A particle in a convex octagon

The vertices are A(2, 0), B(4, 0), C(9, 1), D(9, 2), E(5, 5), F(3, 5), G(0, 2) and H(0, 1). Bound the lowest eigenvalue λ of the continuum −∇² with hard walls.

Bounds are rounded outwards (lower ones down, upper ones up), and mean energies are rounded up. Gaps and errors come from the printed bounds.

Each side has a linear function d that vanishes on it, and a point's distance from it is d/|∇d|.

side | function | length | value at (4, 5/2) | length/distance
AB | d₁ = y | 2 | 5/2 | 4/5
BC | d₂ = 5y + 4 − x | √26 | 25/2 | 52/25
CD | d₃ = 9 − x | 1 | 5 | 1/5
DE | d₄ = 35 − 3x − 4y | 5 | 13 | 25/13
EF | d₅ = 5 − y | 2 | 5/2 | 4/5
FG | d₆ = x + 2 − y | 3√2 | 7/2 | 12/7
GH | d₇ = x | 1 | 4 | 1/4
HA | d₈ = x + 2y − 2 | √5 | 7 | 5/7

The area is S = 31, the perimeter P = 22.578, and the last column adds up to Q = 8.4816. As d₂ + 4d₅ + d₆ = 26, the inradius is R ≤ 26/(√26 + 4 + √2) ≤ 2.474. With j = 2.4048255… the first zero of J₀, the classical inequalities for convex regions give:

name | inequality | bound
Hersch | λ ≥ (π/2R)² | 0.4031
Makai | λ ≥ (πP/4S)² | 0.3272
Faber–Krahn | λ ≥ πj²/S | 0.5860
Pólya–Szegő | λ ≤ j²Q/2S | 0.7912
Pólya | λ ≤ (πP/2S)² | 1.309

Next, |∇ψ|² = (1/5)(∂xψ − 2∂yψ)² + (1/5)(2∂xψ + ∂yψ)². The longest chords in these directions are (26/11)×(1, −2) (between F and (59/11, 3/11)) and (31/10)×(2, 1) (between H and (31/5, 41/10)). On a chord t×v, the squared derivative along v costs at least π²/t², so λ ≥ π²(121/3380 + 20/961) ≥ 0.5587.

Barta's bound is the infimum of −∇²φ/φ for a positive φ. With φ = d₁^0.2 d₂^0.8 d₃^0.6 d₄^0.6 d₅^0.5 d₆^0.6 d₇^0.5 d₈^0.4 that ratio is

0.16/d₁² + 4.16/d₂² + 0.24/d₃² + 6/d₄² + 0.25/d₅² + 0.48/d₆² + 0.25/d₇² + 1.2/d₈² − 1.6/(d₁d₂) + 0.96/(d₁d₄) + 0.2/(d₁d₅) + 0.24/(d₁d₆) − 0.32/(d₁d₈) − 0.96/(d₂d₃) + 16.32/(d₂d₄) + 4/(d₂d₅) + 5.76/(d₂d₆) + 0.8/(d₂d₇) − 5.76/(d₂d₈) − 2.16/(d₃d₄) + 0.72/(d₃d₆) + 0.6/(d₃d₇) + 0.48/(d₃d₈) − 2.4/(d₄d₅) − 0.72/(d₄d₆) + 1.8/(d₄d₇) + 5.28/(d₄d₈) − 0.6/(d₅d₆) + 0.8/(d₅d₈) − 0.6/(d₆d₇) + 0.48/(d₆d₈) − 0.4/(d₇d₈).

Exact Bernstein coefficients on 36 triangles show it to be at least 0.522. At (4, 2.7), where d = (2.7, 13.5, 5, 12.2, 2.3, 3.3, 4, 7.4), it is 0.5239. This bound is below Faber–Krahn's.

Crouzeix–Raviart elements prove λ₂ ≥ 1.39, so Temple's bound is mean − variance/(1.39 − mean). The trial states are d₁d₂d₃d₄d₅d₆d₇d₈ times a polynomial. The mean energy and variance below belong to the polynomial that is best for Temple, and Rayleigh's upper bound has its own.

degree | terms | mean | variance | Temple | Rayleigh | gap/Rayleigh | time
0 | 1 | 0.8238 | 0.4507 | 0.0277 | 0.8238 | 97% | 8 ms
1 | 3 | 0.8084 | 0.44246 | 0.0476 | 0.7988 | 94% | 10 ms
2 | 6 | 0.7704 | 0.38396 | 0.1507 | 0.7415 | 80% | 10 ms
4 | 15 | 0.7752 | 0.3094 | 0.2719 | 0.7205 | 62% | 20 ms
6 | 28 | 0.7913 | 0.2548 | 0.3657 | 0.7132 | 49% | 30 ms
8 | 45 | 0.8106 | 0.2227 | 0.4262 | 0.7103 | 40% | 50 ms

Lehmann–Goerisch with 1056 quintic finite-element functions gives 0.7074345 ≤ λ ≤ 0.7074354. Measured from the latter, Temple's error at degree 8 is about 98 times Rayleigh's. At B, with 168.7°, ψ grows as r^1.07, but these polynomials as r².